The Neumann gap of a polyomino of 17 squares

· · A · · ·
· B C · · ·
· · D · E F
G H I J K ·
L M N O P ·
· · · · Q ·

With ∂ψ/∂n = 0 on the boundary of these 17 unit squares, the continuum −∇² has λ₁ = 0. Bound λ₂. Where does the comparison with a graph lose?

Bounds are rounded outwards (lower ones down, upper ones up). Widths come from the printed bounds.

Let m be the mean of ψ on a square. Over adjacent pairs, Σ(m − m′)² ≤ ∫|∇ψ|², and the variance within the squares is at most ∫|∇ψ|²/π². Adding the variances between and within them gives 1/λ₂ ≤ 1/a + 1/π², where a is the gap of the squares' graph Laplacian.

Dropping GL, HM, JO and KP leaves a tree. Join every pair of squares by its path. By Cauchy–Schwarz, 17/a is at most the largest total length of the paths through one link.

link | smaller side | sizes | each side's summed distances to it | total length
IN | LMNOPQ | 6, 11 | 9, 22 | 6×11 + 11×9 + 6×22 = 297
IJ | EFJK | 4, 13 | 6, 27 | 4×13 + 13×6 + 4×27 = 238
DI | ABCD | 4, 13 | 5, 28 | 4×13 + 13×5 + 4×28 = 229
JK | EFK | 3, 14 | 3, 40 | 3×14 + 14×3 + 3×40 = 204
CD | ABC | 3, 14 | 2, 41 | 3×14 + 14×2 + 3×41 = 193
NO | OPQ | 3, 14 | 3, 36 | 3×14 + 14×3 + 3×36 = 192
EK | EF | 2, 15 | 1, 54 | 2×15 + 15×1 + 2×54 = 153
OP | PQ | 2, 15 | 1, 50 | 2×15 + 15×1 + 2×50 = 145
MN | LM | 2, 15 | 1, 39 | 2×15 + 15×1 + 2×39 = 123
HI | GH | 2, 15 | 1, 34 | 2×15 + 15×1 + 2×34 = 113
EF | F | 1, 16 | 0, 69 | 16 + 69 = 85
PQ | Q | 1, 16 | 0, 65 | 16 + 65 = 81
AC | A | 1, 16 | 0, 56 | 16 + 56 = 72
BC | B | 1, 16 | 0, 56 | 16 + 56 = 72
LM | L | 1, 16 | 0, 54 | 16 + 54 = 70
GH | G | 1, 16 | 0, 49 | 16 + 49 = 65

So a ≥ 17/297 and λ₂ ≥ 0.0569. The full Laplacian has the diagonal (1, 1, 3, 2, 2, 1, 2, 3, 4, 3, 3, 2, 3, 3, 3, 3, 1). With 0.134 taken off it, the pivots are 0.866, 0.866, 0.557, 0.069, 1.87, 0.330, 1.87, 2.33, −11.0, 2.96, 1.12, 1.21, 1.22, 2.23, 2.03, 1.16, 0.0040. Only I's is negative, so a > 0.134 and λ₂ ≥ 0.132. From above, try a bilinear ψ with these corner values:

  ·   ·  24  24   ·   ·   ·
  ·  21  22  22   ·   ·   ·
  ·  22  17  14 −13 −14 −15
  0   1   4   2 −10 −13 −15
  0   0  −1  −4  −8 −11   ·
  0   0  −2  −5  −9 −10   ·
  ·   ·   ·   · −11 −11   ·

Summed from A to Q, ∫|∇ψ|² = (24 + 84 + 276 + 976 + 52 + 16 + 4 + 76 + 220 + 472 + 78 + 0 + 16 + 60 + 102 + 28 + 16)/6 = 1250/3, ∫ψ² = (19056 + 15162 + 12792 + 3568 + 5650 + 7318 + 4 + 70 + 112 + 1120 + 4008 + 0 + 28 + 354 + 1572 + 3262 + 3790)/36 = 38933/18 and ∫ψ = 3/4. Without its mean, ψ gives λ₂ ≤ 0.193. On triangles of diameter h, Crouzeix–Raviart elements with Liu's correction, and conforming linear ones, give these lower and upper bounds:

h | edges | lower | upper | width/upper | time
1 | 116 | 0.148 | 0.195 | 24% | 7 ms
1/2 | 436 | 0.160 | 0.179 | 11% | 10 ms
1/4 | 1688 | 0.1651 | 0.1723 | 4.2% | 30 ms
1/8 | 6640 | 0.1672 | 0.1701 | 1.7% | 0.2 s (also bounding λ₃ to λ₆)

Test each step on an accurate normalized trial state, of energy 0.1686 (uncertified). Its Σ(m − m′)² is 0.135, which is 80% of that energy. Its means carry 98.8% of the norm, and their Rayleigh quotient on the graph is 0.137, against a ≈ 0.134. The largest jumps in m are 0.20 at DI, 0.20 at CD, 0.12 at IJ and 0.10 at JK.